Choosing N-representability conditions beyond P, Q and G: 9 electrons in 8 orbitals of CH₂=CH···F···NHCH₃ with F 1.74 Å from C2 and 1.69 Å from N

The reacting complex CH₂=CH···F···NHCH₃, with F 1.74 Å from C2 and 1.69 Å from N, in a straight line. Bond lengths in Å: C2–C3 1.32; N–C8 1.45. We keep 9 electrons in 8 localized ROHF/6-31G orbitals of the doublet, and freeze the other 32. Filled in the mean field: 1 = σ(F–C2), 2 = σ(N–C8), 3 = sp(N), 4 = π(C2–C3). Half filled: 5 = p(N). Empty: 6 = π*(C2–C3), 7 = σ*(F–C2), 8 = σ*(N–C8).

H = Σ h_pq E_pq + ½ Σ (pq|rs)(E_pq E_rs − δ_qr E_ps), where E_pq = a_p†a_q + b_p†b_q, and a and b annihilate up and down electrons. Our bounds are for this finite model, defined by these rounded integrals, with h_pq = h_qp, (pq|rs) = (qp|rs) = (rs|pq) and all others zero. Repulsion integrals under 15 were replaced by their mean field. All energies are in millihartree.
h11 = −3284, h22 = −3738, h33 = −3611, h44 = −2158, h55 = −3322, h66 = −1898, h77 = −2606, h88 = −2686, h12 = 35, h13 = 114, h14 = −1, h15 = 258, h17 = −173, h23 = −221, h25 = −70, h28 = −499, h34 = −1, h35 = −85, h37 = −120, h38 = −66, h46 = −233, h56 = 1, h57 = −252, h58 = 77, h78 = −14
(11|11) = 666, (11|22) = 247, (11|33) = 283, (11|44) = 289, (11|55) = 331, (11|66) = 302, (11|77) = 566, (11|88) = 237, (22|22) = 734, (22|33) = 500, (22|44) = 127, (22|55) = 502, (22|66) = 128, (22|77) = 223, (22|88) = 662, (33|33) = 763, (33|44) = 140, (33|55) = 552, (33|66) = 142, (33|77) = 255, (33|88) = 498, (44|44) = 457, (44|55) = 172, (44|66) = 468, (44|77) = 362, (44|88) = 124, (55|55) = 570, (55|66) = 177, (55|77) = 305, (55|88) = 481, (66|66) = 501, (66|77) = 382, (66|88) = 125, (77|77) = 576, (77|88) = 215, (88|88) = 651
(15|15) = 44, (17|17) = 176, (23|23) = 28, (25|25) = 40, (28|28) = 168, (35|35) = 61, (38|38) = 35, (46|46) = 143, (57|57) = 69, (58|58) = 27, (67|67) = 17
(11|15) = 44, (11|17) = 150, (11|25) = 22, (11|28) = 34, (11|35) = 39, (11|46) = 72, (11|57) = −24, (22|15) = −80, (22|17) = 23, (22|23) = 24, (22|28) = 53, (22|35) = −16, (22|37) = 32, (22|38) = 43, (22|46) = 15, (22|57) = 102, (33|13) = −24, (33|15) = −90, (33|17) = 29, (33|23) = 30, (33|28) = 143, (33|37) = 62, (33|46) = 15, (33|57) = 114, (33|58) = −33, (44|15) = 52, (44|17) = −65, (44|35) = 17, (44|37) = −22, (44|57) = −72, (55|13) = −21, (55|15) = −82, (55|17) = 26, (55|23) = 18, (55|25) = 27, (55|28) = 129, (55|37) = 38, (55|46) = 28, (55|57) = 105, (66|15) = 56, (66|17) = −70, (66|35) = 18, (66|37) = −23, (66|57) = −78, (77|15) = 59, (77|17) = 39, (77|25) = 16, (77|28) = 32, (77|35) = 35, (77|37) = −19, (77|46) = 98, (77|57) = −62, (88|15) = −75, (88|17) = 20, (88|23) = 15, (88|28) = 31, (88|37) = 33, (88|38) = 32, (88|57) = 97
(13|35) = −16, (15|17) = −15, (15|28) = −28, (15|37) = −18, (15|46) = 19, (15|57) = −49, (17|46) = −28, (17|57) = 45, (23|28) = 19, (23|38) = 24, (25|28) = 17, (25|35) = 23, (25|58) = 24, (28|37) = 15, (28|57) = 37, (28|58) = −18, (37|57) = 24, (46|57) = −28

How cheaply can we bound the energy E of the lowest doublet to within 0.7? The variational 2-RDM (two-electron reduced density matrix) lower bound, or bootstrap, is a semidefinite program. Its unknowns are the one- and two-body moments (expectation values), and it minimizes ⟨H⟩ under conditions that the true state meets. The moments that it finds, the minimizer, need not be those of any state. They can be taken real, and averaged over spin rotations. For an open shell, averaging over rotations makes the program smaller but the bound weaker. We start with the sum rules ⟨N⟩ = 9, ⟨E_pq N⟩ = 9⟨E_pq⟩ and ⟨S²⟩ = ¾, and with ⟨O†O⟩ ≥ 0 for every O that removes two electrons (the P condition), adds two (Q) or moves one (G). At each step we try further conditions, going on to larger ones, up to a limit, if none gains much. We shortlist them by their results, and from that list keep the cheapest that meets the target, or else the cheapest that gains at least nine tenths as much as the best.

For orbital 1, say, α1 = a1†a1, β1 = b1†b1, α1′ = 1 − α1, n1 = E11, m1 = 2 − n1, q1 = n1 − 1, S1 is its spin, and z1, s1 and d1 project on zero, single and double occupation. A configuration lists the number of electrons in each orbital. The upper bound comes from a trial state, here the lowest doublet eigenvector, at −17119.47. Its main configurations, with their weights rounded down, are 22221000 89.2%, 22201200 3.8%, 02221020 1.9%, 12221010 1.9%, 20221002 0.68%, 22220010 0.56%. Numbers are computed in floating point unless they are called proved. Proved bounds are rounded outwards. Unproved energies and gains can be off by 1 in their last digit, as we round them so that they add up. Working uses the printed numbers, an expectation value given without working uses the unrounded moments, and a 0 may be a small number rounded.

Step 1. P, Q and G give −17132.01, which leaves a gap of 12.54. We show a few of the moments, rounded, in units of 10⁻³. We mostly pick ones that differ a lot from the trial state's, or that a test below depends on.
moment | meaning | trial state | minimizer
z4 | π(C2–C3) empty | 41 | 44
m1m4 | holes in σ(F–C2) times holes in π(C2–C3) | 7 | 90
m4n7 | holes in π(C2–C3) times electrons in σ*(F–C2) | 9 | 97
S4·S5 | spin correlation of π(C2–C3) and p(N) | 0 | 20
S5·S6 | spin correlation of p(N) and π*(C2–C3) | 0 | 17
E75 | an electron from p(N) to σ*(F–C2) | −87 | −105
E71² | a pair from σ(F–C2) to σ*(F–C2) | −281 | −309
Against the trial state, the minimizer changes the terms of H that move no electrons by +20.0. Among the others, it saves most on moving an electron from p(N) to σ*(F–C2) (−6.6), then a pair from σ(F–C2) to σ*(F–C2) (−4.9), then an electron from σ(N–C8) to σ*(N–C8) (−3.0).

Erdahl's T1 condition is ⟨O†O + OO†⟩ ≥ 0 for any sum O of products of three annihilators. The three-body terms cancel. T2 is like T1, but for products of a creator followed by two annihilators. The negative eigenvalues of the whole T1 matrix, over spin orbitals, add up to −500 in those units, with most weight on products of the orbitals 456 (11%), 157 (11%), 467 (6%) and 457 (4%). Those of T2 add up to −2233, led by 7†57 (3%), 6†47 (3%), 6†48 (3%) and 4†16 (3%).

To find the numbered tests, we scan thousands of simple inequalities at the minimizer, and pick a few that it breaks, favouring short ones with a large estimated gain. For contrast, we sometimes add one that it meets.

(1) An odd number of electrons in p(N) leaves a net spin. With Y = q5 and T = 2 S4 − S5 + 2 S6, Y + 2Tz is odd, so its square is at least 1, and averaging over rotations gives 3Y² + 4T² ≥ 3.
⟨Y²⟩ = ⟨1 − s5⟩ = 1000 − 973 = 27
⟨T²⟩ = ⟨3 s4 + ¾ s5 + 3 s6 − 4 S4·S5 + 8 S4·S6 − 4 S5·S6⟩ = 3(8) + ¾(973) + 3(8) − 4(20) + 8(−5) − 4(17) ≈ 590
⟨3Y² + 4T² − 3⟩ = 3(27) + 4(590) − 3000 = −559, which is impossible. The trial state gives 0.2.

(2) Let T = S4 + S6, the spin of π(C2–C3) and π*(C2–C3), and R = S − T. They must couple to spin ½, so T·S = ½(S² + T² − R²) is 0 if T² = 0, and otherwise has these ranges: T² = ¾, −¼ to ¾; T² = 2, −½ to 1. So T² − T·S ≥ 0.
⟨T·R⟩ = ⟨S1·S4 + S2·S4 + S3·S4 + S4·S5 + S4·S7 + S4·S8 + S1·S6 + S2·S6 + S3·S6 + S5·S6 + S6·S7 + S6·S8⟩ = 2 + 0 + 3 + 20 + (−4) + 0 + 0 + 0 + (−3) + 17 + 4 + 0 = 39
With T·S = T² + T·R, ⟨T² − T·S⟩ = ⟨−T·R⟩ = −39, which is impossible. The trial state gives 0.

(3) The spin of p(N) can couple to π(C2–C3) only while that holds one electron, and S4·S5 is −¾ in a singlet and ¼ in a triplet. So S4·S5 ≤ ¼ s4.
⟨¼ s4 − S4·S5⟩ = ¼(8) − 20 = −18, which is impossible. The trial state gives 0.7.

T2′ extends T2 by letting each of its two squares add its own single annihilators, on any of the same orbitals, to O. Braces limit O to some orbitals. Three sets in braces give the orbitals for each of O's three factors. Doublet or quartet limits O to that spin. We can ask that a few orbitals have a positive reduced density matrix, with only the electron numbers and spins that the other orbitals can complete. Its higher moments are new unknowns, shared with any other condition on those orbitals.
A condition's cost is its number of Lagrange multipliers: one for an equation or inequality, and r(r + 1)/2 for each spin block with r rows, which makes 6304 for P, Q and G. Its least eigenvalue is that of its matrix at the current minimizer, in the moments' units, with a row for each distinct product of operators. Its gain is the rise in the bound when we add it and solve again. A density matrix has a row for each allowed state. Higher moments are chosen to make the least eigenvalue as large as possible, even where kept conditions share them.
To search for good orbitals for a type of condition, we estimate the gains of many choices, solve with up to three of the most promising, and list the best. Other candidates may just take the orbitals of a numbered test. In all we solve with 14 conditions, and list 10.
condition | cost | least eigenvalue | gain
(2) alone | 1 | – | 1.69
(1) alone | 1 | – | 0.73
density matrix of {4,5} | 15 | −8.9 | 0.32
(2) for every choice of orbitals | 28 | – | 1.73
density matrix of {1,5,7} | 105 | −0.98 | 2.54
(1) for every choice of orbitals | 168 | – | 0.75
quartet T1 on {1,2,3,5,7,8} | 210 | −11 | 2.02
T1 on {1,3,5,7} | 220 | −11 | 2.68
T1 on {1,5}{1,6,7}{1,3,4,7} | 735 | −25 | 2.70
T2′ on {1,5,6,7}†{1,4}{6,7} | 1039 | −23 | 1.75
We keep the density matrix of {1,5,7}, and the gap falls to 10.00.

Step 2. The unit is now 10⁻⁴.
moment | meaning | trial state | minimizer
d8 | σ*(N–C8) doubly occupied | 83 | 121
m4n7 | holes in π(C2–C3) times electrons in σ*(F–C2) | 92 | 1093
n6n7 | electrons in π*(C2–C3) times electrons in σ*(F–C2) | 91 | 1010
S6·S7 | spin correlation of π*(C2–C3) and σ*(F–C2) | 1 | 68
E71² | a pair from σ(F–C2) to σ*(F–C2) | −2812 | −3027

The negative eigenvalues of T1 add up to −4820, led by 447 (7%), 467 (6%), 456 (5%) and 477 (4%). Those of T2 add up to −23154, led by 6†47 (5%), 4†16 (4%), 6†48 (3%) and 1†47 (3%).

(4) The spin of σ*(F–C2) can couple to π*(C2–C3) only while that holds one electron. So S6·S7 ≤ ¼ s6.
⟨¼ s6 − S6·S7⟩ = ¼(66) − 68 = −51.5, which is impossible. The trial state gives 6.2.

(5) This tests the amplitude for moving an electron from σ(N–C8) to σ*(N–C8) with the T2 operators u = b8†a2a8 and v = b5†a5a8, writing (u,v) for ⟨u†v + vu†⟩.
(u,u) = ⟨α2α8β8′ + α2′α8′β8⟩ = ⟨½ n8 − d8 + ⅔ S2·S8⟩ = ½(248) − 121 + ⅔(−5) ≈ −0.3, which is already impossible
(v,v) = ⟨α5β5′α8 + α5′β5α8′⟩ = ⟨½ s5 + ⅔ S5·S8⟩ = ½(9762) + ⅔(−30) = 4861
(u,v) = ⟨−a5†b8†b5a2⟩ = ⟨−⅙ E82 − ⅙ E82q5 − ⅓ E52E85⟩ = −⅙(39) − ⅙(−61) − ⅓(−1114) = 375
For O = 19u − v, (O,O) = 361(−0.3) + 4861 − 38(375) ≈ −9497, which is impossible. The trial state gives 2510.

The Brillouin conditions are ⟨[H, E_pq]⟩ = 0, which holds in any eigenstate.
We solve with 14 conditions, and list 9.
condition | cost | least eigenvalue | gain
(4) alone | 1 | – | 0.15
density matrix of {6,7} | 15 | −26 | 0.15
Brillouin conditions | 28 | – | 0.04
T2′ on {1,4,5,6,7}†{4}{6} | 225 | −105 | 0.68
(5) for every choice of orbitals | 336 | – | 1.12
quartet T1 on {1,2,3,5,6,7,8} | 630 | −41 | 1.14
T1 on {1,2,3,5,8} | 875 | −49 | 2.36
quartet T2 on {1,2,5,7,8} | 1275 | −49 | 1.89
T1 on {2,6,8}{3,4,5}{5,7,8} | 1407 | −116 | 1.53
We keep T1 on {1,2,3,5,8}, and the gap falls to 7.64.

Step 3.
moment | meaning | trial state | minimizer
m4n7 | holes in π(C2–C3) times electrons in σ*(F–C2) | 92 | 953
n6n7 | electrons in π*(C2–C3) times electrons in σ*(F–C2) | 91 | 918
S4·S6 | spin correlation of π(C2–C3) and π*(C2–C3) | −20 | −41
S6·S7 | spin correlation of π*(C2–C3) and σ*(F–C2) | 1 | 71
E71² | a pair from σ(F–C2) to σ*(F–C2) | −2812 | −3009

The negative eigenvalues of T1 add up to −3639, led by 467 (6%), 447 (6%), 456 (6%) and 448 (6%). Those of T2 add up to −18459, led by 6†47 (5%), 6†48 (4%), 4†16 (4%) and 4†26 (4%).

(6) W = S4·S6 − S6·S7 vanishes unless π*(C2–C3) has an unpaired electron. If only orbital 4 has one too, W ≥ −¾, and if only 7 has, W ≥ −¼. If both have, W is 0 in the quartet and ±½√3 in the doublets. So, rounding down, W ≥ −⅞ s6.
⟨⅞ s6 + S4·S6 − S6·S7⟩ = ⅞(66) + (−41) − 71 ≈ −54, which is impossible. The trial state gives 2.9.

We solve with 12 conditions, and list 7.
condition | cost | least eigenvalue | gain
density matrix of {4,6,7} | 105 | −17 | 0.47
(6) for every choice of orbitals | 336 | – | 0.20
T2′ on {4,6,7}†{4,6}{6,7} | 423 | −240 | 0.37
quartet T1 on {1,2,3,4,5,7,8} | 630 | −34 | 0.67
T1 on {1,3,5,6,7} | 875 | −74 | 1.07
density matrix of {1,3,5,7} | 944 | −1.1 | 1.70
quartet T2 on {1,2,3,5,8} | 1275 | −28 | 0.86
We keep the density matrix of {1,3,5,7}, and the gap falls to 5.94.

Step 4.
moment | meaning | trial state | minimizer
m1m4 | holes in σ(F–C2) times holes in π(C2–C3) | 74 | 931
m4n7 | holes in π(C2–C3) times electrons in σ*(F–C2) | 92 | 1003
S4·S7 | spin correlation of π(C2–C3) and σ*(F–C2) | −1 | −69
S6·S7 | spin correlation of π*(C2–C3) and σ*(F–C2) | 1 | 70
E71² | a pair from σ(F–C2) to σ*(F–C2) | −2812 | −2995
Against the trial state, the minimizer changes the terms of H that move no electrons by +9.3. Among the others, it saves most on moving a pair from σ(F–C2) to σ*(F–C2) (−3.2), then two electrons from π(C2–C3) and p(N) to π*(C2–C3) and σ*(F–C2) (−2.0), then an electron from σ(N–C8) to σ*(N–C8) (−1.8).

The negative eigenvalues of T1 add up to −3100, led by 447 (8%), 467 (8%), 166 (6%) and 448 (6%). Those of T2 add up to −16785, led by 6†47 (6%), 4†16 (5%), 6†48 (4%) and 4†26 (4%).

(7) The spin of π(C2–C3) can't pair fully with π*(C2–C3) and σ*(F–C2) at once. They have spin j ≤ 1, and its product with a spin ½ is at least −(j + 1)/2. So S4·(S6 + S7) ≥ −s4.
⟨s4 + S4·S6 + S4·S7⟩ = 58 + (−39) + (−69) = −50, which is impossible. The trial state gives 6.2.

(8) An odd number of electrons in σ*(F–C2) leaves a net spin. With Y = n7 − 1 and T = 2 S6 − S7, Y + 2Tz is odd, so 3Y² + 4T² ≥ 3.
⟨Y²⟩ = ⟨1 − n7 + 2 d7⟩ = 10000 − 865 + 2(282) = 9699
⟨T²⟩ = ⟨3 s6 + ¾ s7 − 4 S6·S7⟩ = 3(54) + ¾(300) − 4(70) = 107
⟨3Y² + 4T² − 3⟩ = 3(9699) + 4(107) − 30000 = −475, which is impossible. The trial state gives 315.

We solve with 28 conditions, and list 12. From a long list like this one we also drop some at random, but never the best of all.
condition | cost | least eigenvalue | gain
(7) alone | 1 | – | 0.08
density matrix of {6,7} | 15 | −28 | 0.18
(7) for every choice of orbitals | 168 | – | 0.09
T1 on {1,3,5,6,7} | 875 | −47 | 0.17
density matrix of {2,3,5,8} | 944 | −0.39 | 1.21
density matrices of {1,2,5,8} and {2,3,5,8} | 1888 | −0.47 | 1.44
T2 on {1,5,6,7}†{4,5,6}{4,5,6,7} | 2130 | −168 | 0.50
quartet T2 on {2,4,5,6,7,8} | 4095 | −133 | 1.05
T1 on {1,2,4,5,6,7,8} | 6958 | −164 | 1.25
T2′ on {1,2,3,5,8} | 10455 | −40 | 1.22
all of T1 | 15792 | −167 | 1.75
T2′ on {4,5,6,7,8}†{1,4,5,6,7}{1,4,6,7,8} | 19503 | −436 | 1.29
The last addition has cut the gain of T1 on {1,3,5,6,7} from 1.07 to 0.17. We keep all of T1, and the gap falls to 4.19.

Step 5. The unit is now 10⁻⁵.
moment | meaning | trial state | minimizer
d8 | σ*(N–C8) doubly occupied | 831 | 1021
m2n6 | holes in σ(N–C8) times electrons in π*(C2–C3) | 162 | 1864
m2n8 | holes in σ(N–C8) times electrons in σ*(N–C8) | 3405 | 3822
m4n8 | holes in π(C2–C3) times electrons in σ*(N–C8) | 169 | 1868
E82 | an electron from σ(N–C8) to σ*(N–C8) | 428 | 423

The negative eigenvalues of T2 add up to −13172, led by 8†58 (6%), 8†28 (5%), 5†28 (5%) and 5†17 (5%).

(9) This tests the amplitude for moving an electron from p(N) to σ*(N–C8) with the T2 operators u = b5†a2a8 and v = b8†a2a8.
(u,u) = ⟨α2β5′α8 + α2′β5α8′⟩ = ⟨¼ m2 + ¼ n8 + ¼ m2q5 − ¼ m2n8 − ¼ q5n8 + ⅓ S2·S5 + ⅓ S2·S8 + ⅓ S5·S8⟩ = ¼(2097) + ¼(2311) + ¼(−36) − ¼(3822) − ¼(60) + ⅓(−180) + ⅓(−121) + ⅓(−165) ≈ −33, which is already impossible
(v,v) = ⟨α2α8β8′ + α2′α8′β8⟩ = ⟨½ n8 − d8 + ⅔ S2·S8⟩ = ½(2311) − 1021 + ⅔(−121) ≈ 54
(u,v) = ⟨b8†b5α2′ − b8†b5α8⟩ = ⟨−½ E85n8 + ⅓ E85m2 − ⅙ E82E25⟩ = −½(−26) + ⅓(211) − ⅙(−14) ≈ 86
For O = 2u − v, (O,O) = 4(−33) + 54 − 4(86) = −422, which is impossible. The trial state gives 168. Mixing in 422/590 ≈ 72% of the trial state would repair it, so alone it can close at most that much of the gap.

(10) Let T = S2 + S5 + S8, the spin of σ(N–C8), p(N) and σ*(N–C8), and X = s5 − s2 − s8. If just 5 is singly occupied, X = 1 and a spin is left over, so T² ≥ ¾. Otherwise X ≤ 0. So T² ≥ ¾X.
⟨T² − ¾X⟩ = ⟨(3/2) s2 + (3/2) s8 + 2 S2·S5 + 2 S2·S8 + 2 S5·S8⟩ = (3/2)(393) + (3/2)(270) + 2(−180) + 2(−121) + 2(−165) = 62.5, so it holds. The trial state gives 609.

We solve with 11 conditions, and list 9.
condition | cost | least eigenvalue | gain
(9) alone | 1 | – | 0.13
(9) with any coefficients | 3 | −85 | 0.14
Brillouin conditions | 28 | – | 0.00
density matrix of {2,3,5,8} | 944 | −3.1 | 1.05
density matrices of {1,2,5,8} and {2,3,5,8} | 1888 | −3.4 | 1.22
quartet T2 on {1,2,3,5,6,8} | 4095 | −182 | 0.63
T2′ on {2,3,5,8}†{1,2,5,8}{2,3,5,7,8} | 10912 | −249 | 0.96
quartet T2 | 25200 | −190 | 0.81
T2 on {1,3,5,6,7,8}†{1,2,5,7}{1,3,4,6,7,8} | 42981 | −310 | 1.13
We keep the density matrices of {1,2,5,8} and {2,3,5,8}, and the gap falls to 2.97.

We stop here, as the program now has too many unknowns.

These five additions cost 19604, and fall short of the target. Leaving out each addition in turn would lose 0.00, 0.00, 0.67, 1.53 and 1.22. For comparison, P, Q and G would leave 5.28 with all of T1 at a cost of 15792, or 0.54 with all of T2′ at a cost of 164856.

For the member of the multiplet with Sz = S, which S₊ annihilates, instead of the average over rotations, P, Q and G alone would cost 18200 and leave an energy gap of 5.08.

For the conditions that we kept, the Lagrange multipliers write H as a constant plus terms with nonnegative expectation values (a sum-of-squares certificate, too long to print). Rounding them and the trial state, checking in exact arithmetic and rounding the result outwards proves −17122.45 ≤ E ≤ −17119.47.
Evaluating the certificate in the trial state shows where the remaining gap is, rounded so as to add up: 0.01 in P, 0.06 in Q, 1.43 in G, 0.01 in the density matrix of {1,5,7}, 0.43 in the density matrix of {1,3,5,7}, 0.77 in all of T1 and 0.26 in the density matrices of {1,2,5,8} and {2,3,5,8}. The other condition has under 0.01.